Is the CCSD density matrix that of any state? H₃GeF with Ge–F at 3.5 Å, (8e, 8o)

The model geometry is C3v, with these bond lengths in Å: Ge–F 1.74; each Ge–H 1.53. Angle: H1–Ge–H2 112°. From there Ge–F is set to 3.5 Å, the pieces moving rigidly. H is the Coulomb Hamiltonian of 8 electrons in the 8 natural orbitals of a ¹A′ CASSCF/cc-pVDZ solution, with 18 inner orbitals (13 a′, 5 a″) kept full. This finite model is defined by its integrals in double precision, and its lower bounds say nothing about the continuum.

Orbitals (Cs labels; main atomic weights):
1 (a′): σ(Ge–H); Ge 4s 54%, H 1s 43%
2 (a′): σ(Ge–H1); Ge 4p 42%, H1 1s 38%
3 (a″): σ(Ge–H2, Ge–H3); H2/H3 1s 57%, Ge 4p 42%
4 (a′): σ(Ge–F); F 2p 57%, Ge 4p 36%
5 (a′): σ*(Ge–F); Ge 4p 46%, F 2p 43%
6 (a′): σ*(Ge–H); H 1s 49%, Ge 4s 32%
7 (a′): σ*(Ge–H1); Ge 4p 55%, H1 1s 28%
8 (a″): σ*(Ge–H2, Ge–H3); Ge 4p 55%, H2/H3 1s 42%

The determinant Φ with occupations |22220000⟩ lies at −2176.2398 hartree. E is H's lowest singlet eigenvalue, in millihartree (mEh) from there, and −E will be called the correlation energy. Which positivity conditions do the CCSD moments break, and does that take the CCSD energy below E?

Energy bounds are rounded outwards (lower ones down, upper ones up), and the Hartree–Fock, MP2, CCSD and CCSD(T) energies towards E. The bounds' gaps, and the percentages that follow, come from the printed numbers.

⟨H⟩ is linear in the one- and two-electron density matrices (the moments), so its minimum under conditions that every state obeys is a lower bound, here certified in interval arithmetic. The minimizing moments are called the optimum. With annihilators a, occupations n = a†a and their total N, ⟨B†B⟩ ≥ 0 for any linear combination B of monomials aa (D), a†a† (Q) or a†a (G). For aaa (T1) or a†aa (T2), the three-electron terms cancel in ⟨B†B + BB†⟩ ≥ 0. The moments are spin-invariant, and obey the sum rules ⟨X(N − 8)⟩ = ⟨XS_z⟩ = 0 for X = 1 or a†a.

Full CI (924 ¹A′ functions) gives a state Ψ with the leading weights |22220000⟩ 0.640, |22202000⟩ 0.323, |11220110⟩ 0.0024, |12120101⟩ 0.0024, |20220020⟩ 0.0021, |22020002⟩ 0.0021. Ψ proves E ≤ −215.649 and is numerically exact, so a lower bound's gap to that is its own slack. MP2, CCSD (iterated from the CISD amplitudes) and CCSD(T) are floating-point values for the same H, on the restricted Hartree–Fock solution that Φ relaxes to. Its HOMO–LUMO gap is 0.26 hartree. In mEh from Φ, it lies at −27.603, MP2 at −138.478, CCSD at −213.044 and CCSD(T) at −216.417.

The CCSD moments are symmetrized matrix elements between its left (Λ) and right states. They obey the sum rules and give its energy, but since the two states differ, squares need not be positive. Like the optima, they are uncertified. In this selection, n with no arrow counts both spins, and S is an orbital's spin.
rounded mean of | Ψ | CCSD | DQG+T1+T2 | DQG
n₁ | 1.985 | 1.986 | 1.985 | 1.973
n₂, n₃ | 1.971 | 1.974 | 1.971 | 1.968
n₄ | 1.328 | 1.339 | 1.327 | 1.335
n₅ | 0.674 | 0.662 | 0.674 | 0.669
n₆ | 0.031 | 0.029 | 0.031 | 0.034
n₇, n₈ | 0.020 | 0.018 | 0.020 | 0.027
a†₅↑a†₅↓a₄↓a₄↑ | −0.469 | −0.468 | −0.469 | −0.469
a†₇↑a†₇↓a₂↓a₂↑ | −0.057 | −0.056 | −0.057 | −0.066
a†₆↑a†₆↓a₂↓a₂↑ | −0.052 | −0.052 | −0.052 | −0.057
S₆·S₇ | −0.005 | −0.005 | −0.005 | −0.002

An eigenvalue is the least value of a condition's mean square over B with coefficients of norm 1. For the CCSD moments:
condition | eigenvalue | its operator B
D | −0.00092 | 0.55 a₆↓a₅↑ − 0.55 a₆↑a₅↓ − 0.28 a₅↓a₅↑ − 0.25 a₆↓a₆↑ − 0.25 a₅↓a₄↑ + …
Q | −0.00046 | 0.55 a†₂↑a†₄↓ − 0.55 a†₂↓a†₄↑ + 0.32 a†₂↑a†₂↓ − 0.32 a†₃↑a†₃↓ + 0.30 a†₁↑a†₂↓ + …
G | −0.00091 | 0.48 a†₄↑a₆↑ + 0.48 a†₄↓a₆↓ − 0.28 a†₄↑a₅↑ − 0.28 a†₄↓a₅↓ + 0.20 a†₂↑a₇↑ + …
T1 | −0.00036 | 0.56 a₅↑a₄↓a₄↑ − 0.34 a₅↑a₄↓a₁↑ − 0.30 a₆↑a₄↓a₄↑ + 0.28 a₆↑a₅↑a₄↓ + 0.21 a₇↑a₄↓a₂↑ + …
T2 | −0.0058 | 0.57 a†₄↓a₅↓a₅↑ − 0.44 n₅↑a₄↑ − 0.44 n₅↓a₄↑ + 0.32 n₄↓a₄↑ − 0.18 n₆↓a₄↑ + …

CCSD violates D, for example on orbitals 5 [σ*(Ge–F)] and 6 [σ*(Ge–H)]. For B = a₆↑a₅↑, B†B = n₅↑n₆↑ has the mean 0.0050 in Ψ, but −0.0002 in CCSD.

CCSD violates Q, for example on orbitals 2 [σ(Ge–H1)] and 4 [σ(Ge–F)]. For B = a†₂↑a†₄↑, B†B = (1−n₂↑)(1−n₄↑) = 1 − n₂↑ − n₄↑ + n₂↑n₄↑ has the mean 0.0045 in Ψ, but −0.0002 in CCSD.

CCSD violates G, for example on orbitals 2 [σ(Ge–H1)], 5 [σ*(Ge–F)] and 6 [σ*(Ge–H)]. Take B₁ = a†₂↑a₆↓ and B₂ = a†₂↑a₅↓.
rounded mean of | Ψ | CCSD
B₁†B₁ = (1−n₂↑)n₆↓ = n₆↓ − n₂↑n₆↓ | 0.00575 | 0.00540
B₂†B₂ = (1−n₂↑)n₅↓ = n₅↓ − n₂↑n₅↓ | 0.00514 | 0.00028
B₁†B₂ = (1 − n₂↑)a†₆↓a₅↓ | 0.00139 | 0.00159
In the last column the cross term's size exceeds the Cauchy–Schwarz limit √(0.00540×0.00028) = 0.00123. For B = B₁ − 3B₂, ⟨B†B⟩ = 0.00540 + 9×0.00028 − 6×0.00159 = −0.00162, against 0.04367 in Ψ.

CCSD violates T1, for example on orbitals 1 [σ(Ge–H)], 4 [σ(Ge–F)], 5 [σ*(Ge–F)] and 6 [σ*(Ge–H)]. Take B₁ = a₆↑a₄↓a₁↑, B₂ = a₆↓a₄↑a₁↑, B₃ = a₅↓a₄↑a₁↑ and B₄ = a₅↑a₄↓a₁↑ (braces are anticommutators).
rounded mean of | Ψ | CCSD
{B₁†, B₁} = n₁↑n₄↓n₆↑ + (1−n₁↑)(1−n₄↓)(1−n₆↑) = 1 − n₁↑ − n₄↓ − n₆↑ + n₁↑n₄↓ + n₁↑n₆↑ + n₄↓n₆↑ | 0.009025 | 0.011131
{B₂†, B₂} = n₁↑n₄↑n₆↓ + (1−n₁↑)(1−n₄↑)(1−n₆↓) | 0.008880 | 0.011056
{B₃†, B₃} = n₁↑n₄↑n₅↓ + (1−n₁↑)(1−n₄↑)(1−n₅↓) | 0.001734 | 0.001138
{B₄†, B₄} = n₁↑n₄↓n₅↑ + (1−n₁↑)(1−n₄↓)(1−n₅↑) | 0.001732 | 0.001116
{B₁†, B₂} = [n₁↑ + (1−n₁↑)]a†₄↓a†₆↑a₆↓a₄↑ = a†₄↓a†₆↑a₆↓a₄↑ | −0.000120 | −0.000049
{B₁†, B₃} = [n₁↑ + (1−n₁↑)]a†₄↓a†₆↑a₅↓a₄↑ = a†₄↓a†₆↑a₅↓a₄↑ | −0.000151 | −0.000236
{B₁†, B₄} = [n₁↑n₄↓ − (1−n₁↑)(1−n₄↓)]a†₆↑a₅↑ = −(1 − n₁↑ − n₄↓)a†₆↑a₅↑ | 0.002565 | 0.003014
{B₂†, B₃} = [n₁↑n₄↑ − (1−n₁↑)(1−n₄↑)]a†₆↓a₅↓ = −(1 − n₁↑ − n₄↑)a†₆↓a₅↓ | 0.002835 | 0.003214
{B₂†, B₄} = [n₁↑ + (1−n₁↑)]a†₄↑a†₆↓a₅↑a₄↓ = a†₄↑a†₆↓a₅↑a₄↓ | −0.000151 | −0.000236
{B₃†, B₄} = [n₁↑ + (1−n₁↑)]a†₄↑a†₅↓a₅↑a₄↓ = a†₄↑a†₅↓a₅↑a₄↓ | 0.000114 | 0.000174
For B = B₁ − B₂ + 3B₃ − 3B₄, the last column gives ⟨B†B + BB†⟩ = 0.011131 + 0.011056 + 9×0.001138 + 9×0.001116 + 2×0.000049 − 6×0.000236 − 6×0.003014 − 6×0.003214 − 6×0.000236 − 18×0.000174 = −0.000761, against 0.013075 in Ψ.

CCSD violates T2, for example on orbitals 4 [σ(Ge–F)], 5 [σ*(Ge–F)] and 6 [σ*(Ge–H)]. Take B₁ = a†₄↓a₅↓a₅↑, B₂ = n₄↓a₄↑, B₃ = n₅↓a₄↑ and B₄ = n₆↓a₄↑, with {B₁†, B₄} = 0.
rounded mean of | Ψ | CCSD
{B₁†, B₁} = (1−n₄↓)n₅↑n₅↓ + n₄↓(1−n₅↑)(1−n₅↓) = n₄↓ − n₄↓n₅↑ − n₄↓n₅↓ + n₅↑n₅↓ | 0.9943 | 0.9960
{B₂†, B₂} = n₄↑n₄↓ + (1−n₄↑)n₄↓ | 0.6639 | 0.6696
{B₃†, B₃} = n₄↑n₅↓ + (1−n₄↑)n₅↓ | 0.3368 | 0.3310
{B₄†, B₄} = n₄↑n₆↓ + (1−n₄↑)n₆↓ | 0.0154 | 0.0144
{B₁†, B₂} = a†₅↑a†₅↓a₄↓a†₄↓a₄↓a₄↑ = a†₅↑a†₅↓a₄↓a₄↑ | −0.4690 | −0.4684
{B₁†, B₃} = a†₅↓a₅↓a₄↑a†₅↑a†₅↓a₄↓ = −a†₅↑a†₅↓a₄↓a₄↑ | 0.4690 | 0.4684
{B₂†, B₃} = n₄↑n₄↓n₅↓ + (1−n₄↑)n₄↓n₅↓ = n₄↓n₅↓ | 0.0021 | 0.0016
{B₂†, B₄} = n₄↑n₄↓n₆↓ + (1−n₄↑)n₄↓n₆↓ = n₄↓n₆↓ | 0.0098 | 0.0142
{B₃†, B₄} = n₄↑n₅↓n₆↓ + (1−n₄↑)n₅↓n₆↓ = n₅↓n₆↓ | 0.0050 | −0.0002
For B = 7B₁ + 5B₂ − 10B₃ − 5B₄, the last column gives ⟨B†B + BB†⟩ = 49×0.9960 + 25×0.6696 + 100×0.3310 + 25×0.0144 − 70×0.4684 − 140×0.4684 − 100×0.0016 − 50×0.0142 − 100×0.0002 = −0.2500, against 0.6932 in Ψ.

The lower bounds L are:
conditions | L | gap over −E | seconds
DQ | −294.588 | 37% | 0.1
DQG | −228.487 | 6.0% | 0.2
DQG+T1 | −218.418 | 1.3% | 0.5
DQG+T1+T2 | −215.835 | 0.086% | 4.0
Each comes with an identity ⟨H⟩ − L = a sum of squares, which holds for any moments that obey the sum rules. Split by condition, the certificates found give, in mEh:
certificate | moments | D | Q | G | T1 | T2 | rounding | ⟨H⟩ − L
DQ | Ψ | 44.040 | 34.898 | – | – | – | 0.001 | 78.939
DQ | CCSD | 45.129 | 36.416 | – | – | – | −0.001 | 81.544
DQG | Ψ | 2.681 | 2.369 | 7.787 | – | – | 0.001 | 12.838
DQG | CCSD | 2.906 | 2.852 | 9.685 | – | – | 0.000 | 15.443
DQG+T1 | Ψ | 0.064 | 0.197 | 0.584 | 1.923 | – | 0.001 | 2.769
DQG+T1 | CCSD | 0.164 | 0.440 | 2.179 | 2.592 | – | −0.001 | 5.374
DQG+T1+T2 | Ψ | 0.005 | 0.011 | 0.002 | 0.001 | 0.166 | 0.001 | 0.186
DQG+T1+T2 | CCSD | 0.076 | 0.367 | 0.027 | 0.018 | 2.303 | 0.000 | 2.791

CCSD is at least 2.605 mEh above E (about 1.2% of −E), although no state has its moments. Only DQG+T1+T2 shows that CCSD(T) is below E, and puts it at least 0.582 mEh below (about 0.27% of −E). MP2 is at least 77.171 mEh above E (about 36% of −E).